Anisotropic chiral Rabi model: fifth level of a sector

A doublet (σz = ±1, σ₊ = σ₋† = |↑⟩⟨↓|) couples to untruncated oscillators a and b. In units of a's quantum,
H = a†a + 1.5b†b + 0.25σz + 0.4(aσ₊ + a†σ₋) + 0.6(b†σ₊ + bσ₋).
Enclose the fifth-lowest eigenvalue E among the states that H connects to |0,0,↓⟩ (no quanta in a, none in b).

Bounds are rounded outwards (lower ones down, upper ones up). Gaps come from the printed numbers.

aσ₊ annihilates |0,0,↓⟩, and b†σ₊ and a†σ₋ alternately generate |0,0,↓⟩, |0,1,↑⟩, |1,1,↓⟩, |1,2,↑⟩, |2,2,↓⟩, …. In this chain d(n) = ⟨n|H|n⟩ and β(n) = ⟨n−1|H|n⟩², counting sites from 0.
|j,j,↓⟩: d(2j) = j + 1.5j − 0.25 = 2.5j − 0.25, β(2j) = 0.16j.
|j,j+1,↑⟩: d(2j+1) = j + 1.5(j+1) + 0.25 = 2.5j + 1.75, β(2j+1) = 0.36(j+1).
Thus d = −0.25, 1.75, 2.25, 4.25, 4.75, 6.75, 7.25, 9.25, … and β = 0, 0.36, 0.16, 0.72, 0.32, 1.08, 0.48, 1.44, ….

For any weight q > 0, a link can lower the energy by at most qψ(n)² + (β/q)ψ(n−1)², by a completed square. So H ≥ diag R, with R(n) = d(n) − q(n) − β(n+1)/q(n+1) and q(0) = 0. For the tail, q(2j) = 0.5j and q(2j+1) = 0.5(j+1) give
R(2j) = 2.5j − 0.25 − 0.5j − 0.72 = 2j − 0.97,
R(2j+1) = 2.5j + 1.75 − 0.5(j+1) − 0.32 = 2j + 0.93.
Beyond site 8, R(n) ≥ R(9) = 8.93 ≥ x = 4.909, so there the pivots of H − x, eliminated inwards by p(n) = d(n) − x − β(n+1)/p(n+1), are at least q(n). From q(9) = 2.5, rounding down:
p(8): 4.841 − 1.8/2.5 → 4.121
p(7): 4.341 − 0.64/4.121 → 4.185
p(6): 2.341 − 1.44/4.185 → 1.996
p(5): 1.841 − 0.48/1.996 → 1.6
p(4): −0.159 − 1.08/1.6 → −0.834
p(3): −0.659 + 0.32/0.834 → −0.276
p(2): −2.659 + 0.72/0.276 → −0.051
p(1): −3.159 + 0.16/0.051 → −0.022
p(0): −5.159 + 0.36/0.022 → 11.204
With four negative pivots, Sylvester's law of inertia allows at most four levels below x, so E ≥ 4.909.

Cutting the chain after site 8 can only raise each level (Ritz). At x = 4.911, rounding up:
p(8): 4.839 → 4.839
p(7): 4.339 − 0.64/4.839 → 4.207
p(6): 2.339 − 1.44/4.207 → 1.997
p(5): 1.839 − 0.48/1.997 → 1.599
p(4): −0.161 − 1.08/1.599 → −0.836
p(3): −0.661 + 0.32/0.836 → −0.278
p(2): −2.661 + 0.72/0.278 → −0.071
p(1): −3.161 + 0.16/0.071 → −0.907
p(0): −5.161 + 0.36/0.907 → −4.764
Five are negative, so E < 4.911.

Likewise, with more digits and enough sites to converge, for levels 1 to 6:
level | uncoupled | lower | upper
1 | −0.25 | −0.4209 | −0.4208
2 | 1.75 | 1.5599 | 1.5600
3 | 2.25 | 2.2750 | 2.2751
4 | 4.25 | 3.9290 | 3.9291
5 | 4.75 | 4.9095 | 4.9096
6 | 6.75 | 6.3208 | 6.3209
Levels 2 and 3 stay at least 0.715 apart.

Levels 4 to 6 have the mean spacing D ≈ 1.20. Each row is a separate certificate, whose pivots keep more digits than the worked ones.
last site kept | lower (pivots) | upper (chain cut there) | gap/D | time
4 | 4.89 | 5.21 | 0.27 | 2 ms
5 | 4.900 | 4.935 | 0.029 | 3 ms
6 | 4.9034 | 4.9134 | 0.0083 | 2 ms
7 | 4.90935 | 4.90971 | 3.0e-4 | 2 ms
9 | 4.90956127 | 4.90956171 | 3.7e-7 | 2 ms
10 | 4.909561546 | 4.909561563 | 1.4e-8 | 2 ms

The uncertified eigenvector's largest weights are 56% on |1,2,↑⟩, 26% on |2,2,↓⟩ and 11% on |2,3,↑⟩, with ⟨a†a⟩ ≈ 1.39, ⟨b†b⟩ ≈ 2.06 and ⟨σz⟩ ≈ 0.341.